Quantum Max Cut on a graph with 7 vertices and 14 edges

On 7 qubits, hᵢⱼ = (1 − SWAPᵢⱼ)/2 projects on a singlet. Bound the top eigenvalue λ of Σ hᵢⱼ over the 14 edges 1–2, 1–3, 2–3, 2–4, 2–6, 2–7, 3–4, 3–5, 3–6, 4–5, 4–7, 5–6, 5–7, 6–7.

Bounds are rounded outwards (lower ones down, upper ones up). Percentages come from the printed bounds, and the share of λ that the matching achieves is rounded down.

Any state's score bounds λ from below. A maximum cut, {1,4,6,7} | {2,3,5}, misses 2–3, 3–5, 4–7, 6–7, and scores 10/2 as a product state. Singlets on the matching 1–2, 3–5, 6–7 leave 1/4 on the other edges, and score 3 + 11/4 = 5.75.

From above, a star of d edges has Σh ≤ (d+1)/2, so the positive parts of 2⟨h⟩ − 1 form a fractional matching. Its dual, yᵢ + yⱼ ≥ 1 with y = 1/2 on every vertex, gives λ ≤ (14 + 3.5)/2 = 8.75.

Squares of Hermitian operators are nonnegative, and expand by h² = h and {hᵢⱼ, hᵢₖ} = (hᵢⱼ + hᵢₖ − hⱼₖ)/2. Images are under the 4 symmetries generated by (4 6) and (2 3)(5 7).
  (9 − 4(h₁₂ + h₂₄ + h₂₆ + h₂₇) − h₂₃)² = 81 − 30(h₁₂ + h₂₄ + h₂₆ + h₂₇) − 9h₂₃ − 2(h₁₃ + h₃₄ + h₃₆ + h₃₇) − 8(h₁₄ + h₁₆ + h₁₇ + h₄₆ + h₄₇ + h₆₇), weight 2, 2 images
  (2 − (h₂₄ + h₃₄ + h₄₅ + h₄₇))² = 4 − 1.5(h₂₄ + h₃₄ + h₄₅ + h₄₇) − 0.5(h₂₃ + h₂₅ + h₂₇ + h₃₅ + h₃₇ + h₅₇), weight 28, 2 images
  (3 − 2(h₁₂ + h₁₃ + h₂₃))² = 9 − 6(h₁₂ + h₁₃ + h₂₃), weight 10
  (3 − 2(h₂₄ + h₂₇ + h₄₇))² = 9 − 6(h₂₄ + h₂₇ + h₄₇), weight 3, 4 images
  (3 − 2(h₄₅ + h₄₇ + h₅₇))² = 9 − 6(h₄₅ + h₄₇ + h₅₇), weight 8, 2 images
The weighted sum is ≥ 0, with constant 2×2×81 + 2×28×4 + 10×9 + 4×3×9 + 2×8×9 = 890. Dropping non-edges, each coefficient of −h should reach 124:
  1–2, 1–3: 2×30 + 2×2 + 10×6 = 124
  2–3: 2×2×9 + 2×28×0.5 + 10×6 = 124
  2–4, 2–6, 3–4, 3–6: 2×30 + 2×2 + 28×1.5 + 3×6 = 124
  2–7, 3–5: 2×30 + 2×28×0.5 + 2×3×6 = 124
  4–5, 4–7, 5–6, 6–7: 2×8 + 28×1.5 + 3×6 + 8×6 = 124
  5–7: 2×28×0.5 + 2×8×6 = 124
So λ ≤ 890/124 < 7.1775.

Diagonalization certifies 6.76872 ≤ λ ≤ 6.76873. Measured from the lower end, the stars are 29% off and these squares 6.0%. At level k of a hierarchy, a semidefinite program finds the best sum of squares of degree-k polynomials in Paulis or swaps:
  Pauli level 1 (10 moments): λ ≤ 8.9576, 32% off
  swap level 1 (47 moments): λ ≤ 6.8392, 1.0% off
  Pauli level 2 (47 moments): λ ≤ 6.8065, 0.56% off
  swap level 2 (81 moments, 0.3 s): λ ≤ 6.76873, <0.001% off

Uncertified ⟨h⟩ at swap level 1 (in brackets, the top eigenstate), for one edge of each symmetry class: 0.61 (0.54) on 1–2, 0.23 (0.25) on 2–3, 0.54 (0.57) on 2–4, 0.42 (0.46) on 2–7, 0.45 (0.37) on 4–5, 0.58 (0.75) on 5–7. The relaxation puts 7.659 on the 21 pairs within {1…7}, where a total spin ≥ 1/2 allows (7 − 1)(7 + 3)/8 = 7.5. That constraint alone gives 6.7946, closing 63% of the gap.

Total spin 7/2 scores 0. For each lower total spin S, the top eigenvalue, and its bound from swap level 1 with ⟨hS²⟩ = S(S+1)⟨h⟩ imposed:
  S = 5/2, irrep [6,1], dimension 7 − 1 = 6: x/2 ≈ 3.309, where x² − 11x + 29 = 0; bound 3.310
  S = 3/2, irrep [5,2], dimension 21 − 7 = 14: 5.578; bound 5.591
  S = 1/2, irrep [4,3], dimension 35 − 21 = 14: x/2 ≈ 6.769, where x⁴ − 45x³ + 754x² − 5575x + 15347 = 0; bound 6.787
Only S = 1/2 has a bound reaching λ.

By the printed squares alone, the matching achieves 5.75/7.1775 ≥ 80.1% of λ.